Shifting the density of three strictly correlated dipoles on 9 sites of a triangular lattice

A finite lattice model has three dipoles, at most one per site. Along two unit vectors at 60°, the sites are A (3,0), B (2,1), C (3,1), D (1,2), E (2,2), F (1,3), G (2,3), H (0,4), J (1,4):

    A
   B C
  D E
   F G
  H J

The dipolar pair energy 216/r³ is rounded to w = 216, 42, 27, 12, 8, 5, 5 at squared distances r² = 1, 3, 4, 7, 9, 12, 13. For 0 ≤ x ≤ 0.6 the mean occupations are ρ = A x, B 0.4, C 0.3, D 0.6 − x, E 0.7 − x, F 0.4, G 0.4, H 0.2, J x. A plan is a mixture of configurations (lists of occupied sites) with these means, and V(x) is the least mean repulsion of any plan.

The pair energies are
    B   C   D   E   F   G   H   J
A 216 216  27  42  12  12   5   5
B     216 216 216  42  27  12  12
C          42 216  27  42   8  12
D             216 216  42  42  27
E                 216 216  27  42
F                     216 216 216
G                          42 216
H                             216

Lower bounds. For a potential u on the sites, let c be the least of repulsion minus summed u over the 84 configurations. Averaging over a plan gives V(x) ≥ c + Σ u_i ρ_i(x), a line of slope u_A + u_J − u_D − u_E. Each u below is optimal at the stated x, and a configuration that attains c is in brackets.
1. At x = 0, u = (0, 204, 45, 234, 393, 234, 204, 15, 15) has c = 81 − 438 = −357 (ADG) and Σuρ = 688.8 − 612x, so V ≥ 331.8 − 612x.
2. At x = 0.6, u = (144, 166, 166, 7, 37, 181, 151, 0, 144) has c = 255 − 491 = −236 (ACF) and Σuρ = 279.1 + 244x, so V ≥ 43.1 + 244x.
3. Lines 1 and 2 cross at x ≈ 0.34, where u = (23, 204, 68, 181, 234, 204, 68, 0, 23) has c = 81 − 272 = −191 (ADG) and Σuρ = 483.2 − 369x, so V ≥ 292.2 − 369x.
4. Lines 1 and 3 cross at x ≈ 0.16, where u = (0, 204, 189, 219, 393, 363, 204, 144, 159) has c = 270 − 756 = −486 (AEF) and Σuρ = 800.4 − 453x, so V ≥ 314.4 − 453x.
5. Lines 2 and 3 cross at x ≈ 0.41, where u = (16, 61, 38, 38, 68, 204, 38, 0, 23) has c = 59 − 77 = −18 (ADJ) and Σuρ = 203 − 67x, so V ≥ 185 − 67x.
6. Lines 1 and 4 cross at x ≈ 0.11, where u = (0, 204, 189, 234, 408, 378, 219, 159, 159) has c = 270 − 786 = −516 (AEF) and Σuρ = 834.9 − 483x, so V ≥ 318.9 − 483x.
7. Lines 3 and 4 cross at x ≈ 0.26, where u = (0, 189, 45, 204, 249, 219, 75, 15, 30) has c = 81 − 279 = −198 (ADG) and Σuρ = 506.4 − 423x, so V ≥ 308.4 − 423x.
8. Lines 3 and 5 cross at x ≈ 0.35, where u = (23, 68, 68, 45, 98, 204, 68, 0, 23) has c = 81 − 136 = −55 (ADG) and Σuρ = 252 − 97x, so V ≥ 197 − 97x.
9. Lines 2 and 5 cross at x ≈ 0.46, where u = (144, 181, 166, 22, 52, 196, 158, 0, 151) has c = 59 − 317 = −258 (ADJ) and Σuρ = 313.4 + 221x, so V ≥ 55.4 + 221x.
10. Lines 2 and 9 cross at x ≈ 0.53, where u = (144, 174, 166, 15, 45, 189, 151, 0, 144) has c = 255 − 499 = −244 (ACF) and Σuρ = 295.9 + 228x, so V ≥ 51.9 + 228x.

Upper bounds. At both ends, and wherever the highest line changes, a plan attains it:
x = 0: 0.4 BEF + 0.3 CDG + 0.2 DEH + 0.1 DEG costs 0.4·474 + 0.3·126 + 0.2·285 + 0.1·474 = 331.8.
Lines 1 and 6, x = 12.9/129 = 0.1: 0.3 CDG + 0.2 BEF + 0.1 AEF + 0.1 BEH + 0.1 BFG + 0.1 DEH + 0.1 DEJ costs 0.3·126 + 0.2·474 + 0.1·270 + 0.1·255 + 0.1·285 + 0.1·285 + 0.1·285 = 270.6.
Lines 6 and 4, x = 4.5/30 = 0.15: 0.25 CDG + 0.2 BEH + 0.15 AEF + 0.15 BFG + 0.15 DEJ + 0.05 BEF + 0.05 CDF costs 0.25·126 + 0.2·255 + 0.15·270 + 0.15·285 + 0.15·285 + 0.05·474 + 0.05·285 = 246.45.
Lines 4 and 7, x = 6/30 = 0.2: 0.2 AEF + 0.2 BEH + 0.2 BFG + 0.2 CDG + 0.1 CDJ + 0.1 DEJ costs 0.2·270 + 0.2·255 + 0.2·285 + 0.2·126 + 0.1·81 + 0.1·285 = 223.8.
Lines 7 and 3, x = 16.2/54 = 0.3: 0.3 AEF + 0.2 BGH + 0.2 CDJ + 0.1 BEJ + 0.1 BFG + 0.1 CDG costs 0.3·270 + 0.2·81 + 0.2·81 + 0.1·270 + 0.1·285 + 0.1·126 = 181.5.
Lines 3 and 8, x = 95.2/272 = 0.35: 0.2 AEF + 0.2 BGH + 0.2 CDJ + 0.15 AEJ + 0.15 BFG + 0.05 BCF + 0.05 CDG costs 0.2·270 + 0.2·81 + 0.2·81 + 0.15·89 + 0.15·285 + 0.05·285 + 0.05·126 = 163.05.
Lines 8 and 5, x = 12/30 = 0.4: 0.2 AEJ + 0.2 BGH + 0.2 CDJ + 0.1 AEF + 0.1 AFG + 0.1 BCF + 0.1 BFG costs 0.2·89 + 0.2·81 + 0.2·81 + 0.1·270 + 0.1·240 + 0.1·285 + 0.1·285 = 158.2.
Lines 5 and 9, x = 129.6/288 = 0.45: 0.25 AEJ + 0.2 AFG + 0.2 BGH + 0.15 BCF + 0.15 CDJ + 0.05 BFJ costs 0.25·89 + 0.2·240 + 0.2·81 + 0.15·285 + 0.15·81 + 0.05·270 = 154.85.
Lines 9 and 10, x = 3.5/7 = 0.5: 0.2 AEJ + 0.2 AFG + 0.2 BGH + 0.1 AFJ + 0.1 BCF + 0.1 BCJ + 0.1 CDJ costs 0.2·89 + 0.2·240 + 0.2·81 + 0.1·233 + 0.1·285 + 0.1·240 + 0.1·81 = 165.9.
Lines 10 and 2, x = 8.8/16 = 0.55: 0.2 AFG + 0.2 BCJ + 0.2 BGH + 0.15 AEJ + 0.15 AFJ + 0.05 ACF + 0.05 CDJ costs 0.2·240 + 0.2·240 + 0.2·81 + 0.15·89 + 0.15·233 + 0.05·255 + 0.05·81 = 177.3.
x = 0.6: 0.3 BCJ + 0.2 AFG + 0.2 AFJ + 0.1 AEJ + 0.1 AGH + 0.1 BGH costs 0.3·240 + 0.2·240 + 0.2·233 + 0.1·89 + 0.1·59 + 0.1·81 = 189.5.
Mixing neighbouring plans attains it in between, so V is exact throughout. Its greatest sag below its end-to-end chord is 85.74, and relative to that the largest gap was 49% with 2 lines, 18% with 3 or 4, 2.2% with 5 or 6, 2.1% with 7 or 8 and 0.28% with 9.

At a kink two potentials are optimal, so their difference stops a combination of counts n from fluctuating:
x | slope | in every optimal plan
0.1 | −612 → −483 | 48n(ABD) + 43n(EG) = 91
0.15 | −483 → −453 | n(ABCJ) = 1
0.2 | −453 → −423 | 48n(A) + 43n(BD) + 5n(GHJ) = 48, and also n(AGHJ) = 1
0.3 | −423 → −369 | 19n(AC) + 15n(B) + 4n(GJ) − 4n(D) = 19, and also n(ABC) = 1
0.35 | −369 → −97 | n(BDE) = 1
0.4 | −97 → −67 | 30n(FHJ) + 23n(ABD) = 53
0.45 | −67 → 221 | 18n(DE) + 17n(F) + 16n(H) + n(BG) = 18, and also n(DEFH) = 1
0.5 | 221 → 228 | n(ACH) = 1
0.55 | 228 → 244 | n(BDEF) = 1
For any bias b between −67 and 221, V(x) − bx is least at x = 0.45.